Sums of squares for a spin-½ chain with XXX, YYZ, ZYY and YY terms

Each site n ∈ ℤ has a spin ½, with Pauli matrices Xₙ, Yₙ, Zₙ, and

H = Σₙ [−XₙXₙ₊₁Xₙ₊₂ − YₙYₙ₊₁Zₙ₊₂ − ZₙYₙ₊₁Yₙ₊₂ − 0.5 YₙYₙ₊₁].

Bound the ground-state energy per site, e, by writing H as a constant plus squares.

Bounds are rounded outwards (lower ones down, upper ones up), but values after ≈ are rounded to the nearest. Gaps come from the printed numbers.

Term by term, e ≥ −3.5. Anticommuting terms do better, with a term shared among its translates where that helps: (−X₁X₂X₃ − Y₁Y₂Z₃ − 0.5Y₃Y₄)² = 2.25 and (−(1/3)Z₁Y₂Y₃ − (1/3)Z₂Y₃Y₄ − (1/3)Z₃Y₄Y₅)² = 1/3, so e ≥ −1.5 − √(1/3) ≥ −2.078.

A square A†A has a nonnegative mean, and a Pauli string's lies in [−1, 1]. Write ≃ for equality once summed over translates.
A = 6 − Z₃ − 2Y₂Y₃ − 3Z₁Y₂Y₃ − 3X₃X₄X₅ − 3Z₃Y₄Y₅ has A†A = 68 + 12Z₁ − 12Z₃ − 24Y₂Y₃ + 6Y₄Y₅ − 36Z₁Y₂Y₃ − 36X₃X₄X₅ − 36Z₃Y₄Y₅ ≃ 68 − 18Y₁Y₂ − 36X₁X₂X₃ − 72Z₁Y₂Y₃.
B = 6 − Z₃ − 2Y₃Y₄ − 3X₁X₂X₃ − 3Y₁Y₂Z₃ − 3Y₃Y₄Z₅ has B†B = 68 − 12Z₃ + 12Z₅ + 6Y₁Y₂ − 24Y₃Y₄ − 36X₁X₂X₃ − 36Y₁Y₂Z₃ − 36Y₃Y₄Z₅ ≃ 68 − 18Y₁Y₂ − 36X₁X₂X₃ − 72Y₁Y₂Z₃.
The summand of H is then ≃ (1/72) A†A + (1/72) B†B − 17/9, so e ≥ −17/9 ≈ −1.8889.

Matrix-product states of bond dimension χ give e ≤ −1.401 (χ = 2), −1.556 (χ = 4), −1.565 (χ = 8) and −1.566 (χ = 16 to 32). From its unrounded means, the best has ⟨A†A⟩ = 11.6 and ⟨B†B⟩ = 11.6. With their weights these contribute 0.161 + 0.161 = 0.322, which up to rounding is its excess over −17/9. The best product state found has −1.125, which puts the correlation energy at about 0.441. Gaps to −1.566 below are fractions of that.

A semidefinite program finds the best squares built from all strings, of limited length, in a window of sites, with leftover terms of H bounded by their size:

most factors | most sites spanned | window | strings | e ≥ | gap | time
1 | 1 | 4 | 13 | −3.5 | 439% | 0.01 s
1 | 1 | 12 | 37 | −3.5 | 439% | 0.02 s
2 | 2 | 4 | 40 | −2.448 | 200% | 0.02 s
2 | 2 | 10 | 112 | −2.296 | 166% | 0.3 s
2 | 3 | 6 | 100 | −1.801 | 53% | 0.2 s
3 | 3 | 4 | 112 | −2.034 | 106% | 0.1 s
3 | 3 | 6 | 208 | −1.664 | 22% | 2 s
2 | 3 | 10 | 184 | −1.764 | 45% | 2 s

So −1.664 ≤ e ≤ −1.566. The lower bound comes from the row (3, 3, 6), by a separate certificate that is not printed. The row (2, 3, 6) falls from −1.801 to −1.846 when the squares may not use Yₙ anywhere, −1.843 without ZₙYₙ₊₁, −1.843 without YₙZₙ₊₁, −1.829 without ZₙXₙ₊₁, −1.829 without XₙZₙ₊₁, −1.824 without XₙYₙ₊₁, −1.824 without YₙXₙ₊₁ and −1.816 without YₙYₙ₊₁. Other strings, which it uses no more than these, were not tested.

uncertified mean | best row's optimum | trial state
XₙXₙ₊₁Xₙ₊₂ | 0.580 | 0.633
YₙYₙ₊₁Zₙ₊₂ | 0.446 | 0.397
ZₙYₙ₊₁Yₙ₊₂ | 0.446 | 0.397
YₙYₙ₊₁ | 0.382 | 0.281